Certifying the spin gap of an 11-site piece of the triangular lattice in the attractive Hubbard model

The sites, with one orbital each, lie on a triangular grid:

 1   2
   3   4   5   6
         7   8   9
          10  11

The 19 nearest-neighbour bonds are 1–2–3–4–5–6, 7–8–9, 10–11, 1–3, 2–4, 4–7, 5–7, 5–8, 6–8, 6–9, 7–10, 8–10, 8–11 and 9–11. The Hamiltonian is H = −t Σ hᵢⱼ + U Σ nᵢ↑nᵢ↓, where hᵢⱼ = Σσ (c†ᵢσ cⱼσ + h.c.) hops along a bond. Here t = 1 and U = −4, so energies are in units of t.

For six electrons in this finite lattice model, E(S) is the lowest energy with total spin S. Which spin lies lowest, and by how much?

Bounds are rounded outwards (lower ones down, upper ones up). Gaps and percentages come from the rounded numbers.

The one-electron levels are −3.829, −2.625, −1.331, −1, 0.191, 1 (three times), 1.496, 2 and 2.098, so six free electrons close a shell below a gap of 0.331. Site by site, the frontier orbitals are (0.35, 0.23, 0.23, −0.27, −0.41, 0.06, −0.41, 0.08, 0.41, 0.06, 0.41) at −1.331 and (0, 0, 0, 0, 0.29, 0.58, −0.29, 0, 0.29, −0.58, −0.29) at −1. Lieb's theorem for attraction gives a singlet ground state, but not the size of the gap.

S | multiplets | free electrons | E(S) ≤ (Lanczos vector)
0 | 9,075 | −15.57 | −20.758
1 | 13,068 | −15.24 | −19.106
2 | 4,620 | −12.42 | −14.728
3 | 462 | −7.59 | −7.594

The trial states suggest Δ = E(1) − E(0) ≈ 1.652, but a positive lower bound on Δ needs a lower bound on E(1) above −20.758. We minimize ⟨H⟩ over moments for which ⟨A†B⟩ is a positive semidefinite matrix, and verify the dual solution in interval arithmetic. The sector enters as ⟨A†Z⟩ = 0 for Z = Σnᵢ − 6 and the total Sᶻ − S and S⁺, which annihilate a multiplet's top state. Moments are averaged over the four permutations of the sites that preserve H. Rung 0 draws A and B from 1, cᵢσ, nᵢ, nᵢ↑nᵢ↓, cᵢ↑cᵢ↓ and the spins Sᵢ, and each later rung adds a family, all together with adjoints, spin-rotated images and i ↔ j.

rung | added | moments | seconds | E(0) ≥ | E(1) ≥ | Δ ≥ | Δ ≤
0 | – | 206 and 373 | 0.2 | −27.570 | −23.239 | −2.481 | 8.464
1 | nᵢ↓cᵢ↑ on the 11 sites | 286 and 533 | 0.3 | −21.568 | −20.031 | 0.727 | 2.462
2 | c†ⱼ↓cᵢ↑cᵢ↓ on the 19 bonds | 806 and 1567 | 3.0 | −21.453 | −19.663 | 1.095 | 2.347
3 | nᵢcⱼ↑ on the 19 bonds | 1626 and 3189 | 19 | −20.998 | −19.290 | 1.468 | 1.892

Rung 1 is the first to prove Δ > 0, and the last bracket is 26% as wide as the expected gap. For the other spins, rung 0 without the condition on S⁺ gives E(S) ≥ −16.424 for all S ≥ 2. So the ground state is a singlet, and these bounds put every other spin at least 1.468 higher. The differences of each rung's two lower bounds, 1.537, 1.790 and 1.708 from rung 1 on, are only estimates. At rung 2, a rotation-invariant mixture with only ⟨S²⟩ ≥ 2 has 806 moments and gives E(1) ≥ −21.453, a loss of 1.790. Keeping Sᶻ = 1 but dropping the condition on S⁺ gives −19.663, with no loss at these digits.

Some uncertified moments at rung 3, beside the symmetry-averaged trial states', are:

moment | S = 0, optimum | S = 0, trial | S = 1, optimum | S = 1, trial
⟨Sᶻ₁⟩ | 0.000 | 0.000 | 0.061 | 0.052
⟨Sᶻ₂⟩ | 0.000 | 0.000 | 0.060 | 0.045
⟨Sᶻ₄⟩ | 0.000 | 0.000 | 0.072 | 0.064
⟨Sᶻ₅⟩ | 0.000 | 0.000 | 0.109 | 0.118
⟨Sᶻ₆⟩ | 0.000 | 0.000 | 0.134 | 0.146
⟨Sᶻ₈⟩ | 0.000 | 0.000 | 0.058 | 0.054
⟨Sᶻ₉⟩ | 0.000 | 0.000 | 0.101 | 0.106
⟨h₁₂⟩ | 0.871 | 0.913 | 0.759 | 0.795
⟨h₂₃⟩ | 1.101 | 1.154 | 0.969 | 1.062
⟨h₂₄⟩ | 0.747 | 0.694 | 0.773 | 0.790
⟨h₄₅⟩ | 0.742 | 0.756 | 0.752 | 0.749
⟨h₅₆⟩ | 0.493 | 0.414 | 0.698 | 0.688
⟨h₅₇⟩ | 0.906 | 1.019 | 0.713 | 0.701
⟨h₅₈⟩ | 0.627 | 0.604 | 0.611 | 0.599
⟨h₆₈⟩ | 0.669 | 0.640 | 0.714 | 0.719
electrons per orbital at −2.625 | 1.833 | 1.829 | 1.773 | 1.854
electrons per orbital at −1.331 | 1.331 | 1.490 | 0.991 | 0.970
electrons per orbital at −1.000 | 0.487 | 0.297 | 0.973 | 0.980
electrons per orbital at 0.191 | 0.106 | 0.107 | 0.112 | 0.054

For other values of U the first rungs give these lower bounds on Δ.

U | E(0) ≤ | E(1) ≤ | difference | rung 1 | rung 2
−8 | −29.170 | −24.971 | 4.199 | 2.352 | 2.969
−2 | −17.728 | −16.894 | 0.834 | 0.562 | 0.684
1 | −14.771 | −14.599 | 0.172 | 0.125 | 0.145
2 | −14.123 | −14.066 | 0.057 | −0.092 | −0.032
4 | −13.163 | −13.249 | −0.086 | −0.492 | −0.347
8 | −12.045 | −12.257 | −0.212 | −1.053 | −0.833
16 | −11.075 | −11.365 | −0.290 | −1.624 | −1.418